Ten s and d bosons between the U(5), O(6) and SU(3) limits: the lowest L = 8 level

In the interacting boson model of a nucleus, ten bosons occupy one s and five d states. With n_d the number of d bosons, d̃_m = (−1)^m d_(−m) and T_k = [d† × d̃] coupled to rank k,
H = 35 n_d − Q·Q, Q = d†s + s†d̃ − 0.8 (√7/2) T₂,
in units of the quadrupole strength. Bound E, the lowest energy with angular momentum L = 8.

After allowing for any numerical error, bounds are rounded outwards (lower ones down, upper ones up), and gaps come from the printed numbers. In the pair matrices, diagonal elements are rounded down, and the others away from zero.

Q = 0.2 Q′ + 0.8 Q″ mixes generators of O(6) and SU(3), so Q·Q = 0.2 Q′·Q′ + 0.8 Q″·Q″ − 0.28 T₂·T₂. In the labels σ of O(6) and τ of O(5), Q′·Q′ = σ(σ + 4) − τ(τ + 3), while Q″·Q″ = C/2 − 3L(L + 1)/8 with the SU(3) Casimir C = λ² + μ² + λμ + 3λ + 3μ, and T₂·T₂ = [4n_d(n_d + 5) − 4τ(τ + 3) + L(L + 1)]/14. So at L = 8, H = f − 0.2 σ(σ + 4) − 0.4 C, with f = 35.4 n_d + 0.08 n_d² + 0.12 τ(τ + 3) + 23.04, and E is at least the sum of the parts' minima. This L allows τ = 4, 5, 6, 7, 8, … with n_d = τ, τ + 2, …, and f is least at n_d = 4, τ = 4. With σ ≤ 10 and C ≤ 20·23 (at λ = 20, μ = 0), E ≥ 169.28 − 28 − 184 ≥ −42.72. The first two parts both conserve τ, and together are tridiagonal in n_d, since σ(σ + 4) = 10·14 − P†P with P = d̃·d̃ − s². At τ = 4 the diagonal is (147.28, 221.28, 299.12, 380.8) and the off-diagonal −0.2·(√780, √720, √204), with no eigenvalue below 146.85. Next, τ = 5 has none below 182.52, τ = 6 none below 218.99 and τ = 7 none below 256.24, nor do the remaining τ. So E ≥ 146.85 − 184 ≥ −37.15.

H is also a sum over 45 pairs, once one-body terms are shared among 9 partners. On the pair states (s², d²) of spin 0, (sd, d²) of spin 2 and d² of spin 4, the pair Hamiltonian, rounded so that its lowest eigenvalues can only fall, is [−1.1112, −4.4722; −4.4722, 5.0666], [1.0977, 2.9934; 2.9934, 7.7866] and 6.6666, with lowest eigenvalues ≥ −3.4576, −0.0463 and 6.6666. So E ≥ 45·(−3.4576) ≥ −155.60. Fixing ⟨L·L⟩ = 72 gives −32.58. That optimum is no state, since its unrounded moments give ⟨|d†s − s†d̃|²⟩ ≈ −36 and ⟨T₃·T₃⟩ ≈ −0.12.

Squares of one-body operators can't be negative, so they can be subtracted from H first, as can any multiple of L·L − 72, which vanishes in this sector. The best choice, rounded, is O₁†·O₁ + 0.867 (L·L − 72), with O₁ = −0.47 d†s + 1.05 s†d̃ + 0.1 (√7/2) T₂. The pair matrices become [0.0306, −2.2652; −2.2652, 15.4179], [0.3364, 2.8849; 2.8849, 12.9784] and −0.2971, with lowest eigenvalues ≥ −0.296, −0.2909 and −0.2971. So E ≥ 45·(−0.2971) ≥ −13.37. Unrounded, the bound is −13.30. Reoptimized, it falls to −32.57 without the squares of rank 2, while any other one kind can be left out to these digits.

The lowest L = 8 states of the three symmetry limits, and diagonalization (86 states), give upper bounds. The relaxations' moments are uncertified.
source | bound on E | ⟨n_d⟩ | ⟨n_d²⟩ | ⟨Q·Q⟩
U(5) vibrator | ≤ 49.69 | 4.00 | 16.00 | 90.32
O(6) γ-soft rotor | ≤ 60.61 | 5.36 | 30.45 | 127.13
SU(3) rotor | ≤ 67.24 | 6.95 | 50.08 | 175.93
diagonalization | ≤ 18.81 | 4.77 | 23.68 | 148.04
with squares (40 ms) | ≥ −13.30 | 2.69 | 20.77 | 107.40
pairs and L·L (20 ms) | ≥ −32.58 | 2.73 | 27.30 | 128.13
So −13.30 ≤ E ≤ 18.81, with the lower bound from the unrounded squares, which aren't printed. Relative to the quadrupole energy 148.04, the gaps are 42% for the separate Casimirs, 38% for the tridiagonal bound, 35% for pairs with ⟨L·L⟩ fixed and 22% with squares. Those last two fix only the mean of L·L, and mixing 6/35 of the true L = 20 level into the L = 0 one meets that at the energy (6/35)·300.00 + (29/35)·(−73.26) ≈ −9.27, which no positivity condition could exclude.

Two lower bounds and the upper bound, for even L up to 8:
L | tridiagonal | with squares | E ≤
0 | −194.55 | −75.14 | −73.26
2 | −160.31 | −70.09 | −58.86
4 | −122.66 | −58.17 | −38.46
6 | −81.60 | −39.25 | −12.41
8 | −37.15 | −13.30 | 18.81
E(2) − E(0) lies between 3.17 and 16.28, and the ratio [E(4) − E(0)]/[E(2) − E(0)] between 1.04 and 10.98.